The spinless Salpeter equation for a particle of mass 1 in the tanh-regularized Coulomb potential

In the continuum in three dimensions (ħ = c = 1), H = √(p² + 1) + V(r), with V = −1.5 tanh(0.2r)/r. Bound the lowest level E for ℓ = 0, 1 and 3. Gaps are relative to the binding energy below 1.

Bounds are rounded outwards (lower ones down, upper ones up). Gaps and other percentages come from the printed numbers.

Two local substitutes for the root give lower bounds. One is Herbst's inequality, which in the sector ℓ is |p| ≥ C/r with C = 2Γ(ℓ/2 + 1)²/Γ(ℓ/2 + ½)². It's applied after √(p² + 1) ≥ s|p| + √(1 − s²) for any s in [0, 1]. The other uses that the square root is operator monotone: for any φ(r), 1 + p² ≥ M = 1 + φ′ + (2ℓ + 2)φ/r − φ², so H ≥ V + √M if M ≥ 0. From above, the root lies below each tangent (1 + p² + μ²)/(2μ), which gives a Schrödinger operator, and Ritz's method can take it exactly in momentum space. All bounds are proved in interval arithmetic. Brackets show the gap to the best bound on the other side.

For ℓ = 0, where the binding energy is about 0.194 (uncertified):
- With C = 2/π and s = 0.23, V + 0.23C/r ≥ −0.2199, with its minimum at r ≈ 2.9, and the mass adds about 0.9732, so E ≥ 0.753 (28%).
- φ = 0.42r/√(25 + r²) gives M = 1 + 1.26/√(25 + r²) − 0.1764r²/(25 + r²) − 0.42r²/(25 + r²)^(3/2) and E ≥ 0.8006 (3.0%), tightest at r ≈ 4.4.
- φ = 0.592r/√(25 + r²) − 1.1r/(25 + r²) gives M = 1 + 1.776/√(25 + r²) − 3.3/(25 + r²) − 0.350464r²/(25 + r²) + 0.7104r²/(25 + r²)^(3/2) + 0.99r²/(25 + r²)² and E ≥ 0.80588 (0.25%), tightest at r ≈ 4.3.
- The best φ solves a Klein–Gordon problem: a validated node count shows 1 + p² ≥ max(0.806336 − V, 0)², so E ≥ 0.806336 (0.017%).
- The nonrelativistic tangent μ = 1 adds 1 to the level of p²/2 + V, at most −0.1920477, so E ≤ 0.807953 (0.83%).
- The tangent μ = 1.043 adds about 1.0008864 to the level of p²/2.086 + V, at most −0.1938298, so E ≤ 0.807057 (0.37%).
- The radial function e^(−0.3r) has ⟨V⟩ ≈ −0.2306787 and ⟨p²⟩ = 0.09, so Jensen's inequality would put its kinetic term below 1.0440307. Its momentum density, ∝ p²/(p² + 0.09)⁴, gives about 1.0421272, so E ≤ 0.811449 (2.6%).
- Polynomials of 4, 6 and 8 terms times e^(−0.6r) give E ≤ 0.80637471, 0.80637012 and 0.80636985 (1.7 s).
So 0.806336 ≤ E ≤ 0.80636985, a gap of 0.017%. The last Ritz step gained 0.80% of that.

For ℓ = 1, where the binding energy is about 0.139 (uncertified):
- With C = π/2 and s = 0.31, V + 0.31C/r ≥ −0.1312, with its minimum at r ≈ 4.9, and the mass adds about 0.9507, so E ≥ 0.819 (30%).
- φ = 7r/(100 + r²) gives M = 1 + 35/(100 + r²) − 63r²/(100 + r²)² and E ≥ 0.8568 (2.8%), tightest at r ≈ 6.2.
- φ = 3.4r/(100 + r²) + 0.03857r e^(−0.05r) gives M = 1 + 0.19285e^(−0.05r) − 0.0019285r e^(−0.05r) − 0.0014876449r²e^(−0.1r) + 17/(100 + r²) − 0.262276r²e^(−0.05r)/(100 + r²) − 18.36r²/(100 + r²)² and E ≥ 0.86033 (0.22%), tightest at r ≈ 3.6 and 8.9.
- The best φ gives E ≥ 0.860612 (0.021%).
- The nonrelativistic tangent μ = 1 adds 1 to the level of p²/2 + V, at most −0.1370314, so E ≤ 0.862969 (1.7%).
- The tangent μ = 1.057 adds about 1.0015369 to the level of p²/2.114 + V, at most −0.1401028, so E ≤ 0.861435 (0.59%).
- The radial function r e^(−0.34r) has ⟨V⟩ ≈ −0.1915259 and ⟨p²⟩ = 0.1156, so Jensen's inequality would put its kinetic term below 1.0562197. Its momentum density, ∝ p⁴/(p² + 0.1156)⁶, gives about 1.0547305, so E ≤ 0.863205 (1.9%).
- Polynomials of 4, 6 and 8 terms times r e^(−0.6r) give E ≤ 0.86064272, 0.86064106 and 0.86064094 (1.6 s).
So 0.860612 ≤ E ≤ 0.86064094, a gap of 0.021%. The last Ritz step gained 0.41% of that.

For ℓ = 3, where the binding energy is about 0.0664 (uncertified):
- With C = 9π/8 and s = 0.35, V + 0.35C/r ≥ −0.02091, with its minimum at r ≈ 10, and the mass adds about 0.93675, so E ≥ 0.9158 (27%).
- φ = 0.3608r/√(25 + r²) gives M = 1 + 3.2472/√(25 + r²) − 0.13017664r²/(25 + r²) − 0.3608r²/(25 + r²)^(3/2) and E ≥ 0.93262 (1.5%), tightest at r ≈ 9.5 and ∞.
- φ = 0.33r/√(25 + r²) + 1.42r/(400 + r²) gives M = 1 + 2.97/√(25 + r²) − 0.1089r²/(25 + r²) + 12.78/(400 + r²) − 0.33r²/(25 + r²)^(3/2) − 0.9372r²/((400 + r²)√(25 + r²)) − 4.8564r²/(400 + r²)² and E ≥ 0.93320 (0.61%), tightest at r ≈ 9.2 and 25.
- The best φ gives E ≥ 0.9335924 (0.015%).
- The nonrelativistic tangent μ = 1 adds 1 to the level of p²/2 + V, at most −0.06450608, so E ≤ 0.9354940 (2.9%).
- The tangent μ = 1.054 adds about 1.00138330 to the level of p²/2.108 + V, at most −0.06724357, so E ≤ 0.9341398 (0.82%).
- The radial function r³ e^(−0.34r) has ⟨V⟩ ≈ −0.12164609 and ⟨p²⟩ = 0.1156, so Jensen's inequality would put its kinetic term below 1.05621968. Its momentum density, ∝ p⁸/(p² + 0.1156)¹⁰, gives about 1.05548265, so E ≤ 0.9338366 (0.37%).
- Polynomials of 4, 6 and 8 terms times r³ e^(−0.5r) give E ≤ 0.93362519, 0.93360237 and 0.93360219 (1.4 s).
So 0.9335924 ≤ E ≤ 0.93360219, a gap of 0.015%. The last Ritz step gained 1.8% of that.

The step from ℓ = 0 to ℓ = 1 is therefore between 0.054242 and 0.054305.